Anticommutation bounds for Ising bonds with mixed axes in a field on a fan of 5 triangles

With Pauli matrices X, Y, Z on 7 sites, H is the sum of
−2XᵢXⱼ on i–j = 2–7, 5–7
−3ZᵢZⱼ on i–j = 1–7, 3–4, 6–7
−YᵢYⱼ on i–j = 1–2, 2–3, 3–7, 4–5, 4–7, 5–6
−2Zᵢ on every site
Bound its lowest eigenvalue E₀.

Bounds, including those on the stars' eigenvalues, are rounded outwards (lower ones down, upper ones up). Percentages come from the printed bounds.

The 18 terms alone give E₀ ≥ −9×2 − 3×3 − 6×1 = −33. If strings P anticommute in pairs, (Σ cP)² = Σ c². Split H into such groups, and add up their minima:
  −2X₂X₇ − 3Z₁Z₇ − Y₁Y₂ ≥ −√14
  −2X₅X₇ − 3Z₆Z₇ − Y₅Y₆ ≥ −√14
  −3Z₃Z₄ − Y₂Y₃ ≥ −√10
  −Y₃Y₇ − 2Z₇ ≥ −√5
  −Y₄Y₅ − 2Z₅ ≥ −√5
  −Y₄Y₇ − 2Z₄ ≥ −√5
  the 4 terms left, one by one, ≥ −8
So E₀ ≥ −2×√14 − √10 − 3×√5 − 4×2 ≥ −25.354.

Halving some terms between two groups does better:
  −X₂X₇ − 3Z₁Z₇ − 0.5Y₁Y₂ ≥ −√10.25
  −X₂X₇ − 0.5Y₄Y₇ − 2Z₇ ≥ −√5.25
  −X₅X₇ − 3Z₆Z₇ − Y₃Y₇ ≥ −√11
  −X₅X₇ − 0.5Y₅Y₆ − 2Z₅ ≥ −√5.25
  −3Z₃Z₄ − Y₄Y₅ ≥ −√10
  −0.5Y₁Y₂ − 2Z₁ ≥ −√4.25
  −0.5Y₂Y₃ − 2Z₂ ≥ −√4.25
  −0.5Y₂Y₃ − 2Z₃ ≥ −√4.25
  −0.5Y₄Y₇ − 2Z₄ ≥ −√4.25
  −0.5Y₅Y₆ − 2Z₆ ≥ −√4.25
So E₀ ≥ −√10.25 − 2×√5.25 − √11 − √10 − 5×√4.25 ≥ −24.571.

Or split H into stars, each with the field on a site and half of each of its bonds. Their lowest eigenvalues are at least −3.536 for {1,6}, −2.45 for {2,5}, −3.641 for {3,4} and −5.478 for {7}, so E₀ ≥ −24.732.

From above, take a stabilizer state with Z₁ = Z₂ = Z₃ = Z₄ = Z₅ = Z₆ = Z₇ = +1. Then Z₁Z₇ = Z₁·Z₇ = +1, Z₃Z₄ = Z₃·Z₄ = +1 and Z₆Z₇ = Z₆·Z₇ = +1. The other 8 terms average 0, as each anticommutes with one of these (X₂X₇ with Z₂, X₅X₇ with Z₅, Y₁Y₂ with Z₁, Y₂Y₃ with Z₂, Y₃Y₇ with Z₃, Y₄Y₅ with Z₄, Y₄Y₇ with Z₄, Y₅Y₆ with Z₅). So E₀ ≤ −3×3 − 7×2 = −23.

Diagonalization certifies −23.74594 ≤ E₀ ≤ −23.74593. Relative to that upper bound, the groups are 3.5% off, the stars 4.2% and the stabilizer state 3.1%. A moment bound minimizes ⟨H⟩ requiring only ⟨O†O⟩ ≥ 0, for O in the span of 1 and:
  the 21 single Paulis (40 moments after symmetry): E₀ ≥ −24.489, 3.1% off
  the 18 terms, knowing only which anticommute (Lovász): E₀ ≥ −24.399, 2.8% off
  the terms, with their true products (66 moments): E₀ ≥ −24.280, 2.2% off
  + all strings on a site or bond (393 moments, 0.2 s): E₀ ≥ −23.74599, <0.001% off
  + products of touching terms (489 moments, 0.4 s): E₀ ≥ −23.74595, <0.001% off
  + products of any two terms (830 moments, 2 s): E₀ ≥ −23.74594, <0.001% off

Uncertified means of each type of term:
term | Lovász | last relaxation | a ground state
XX | 0.307 | 0.201 | 0.201
ZZ | 0.936 | 0.957 | 0.957
YY | 0.246 | 0.112 | 0.112
Z | 0.948 | 0.975 | 0.975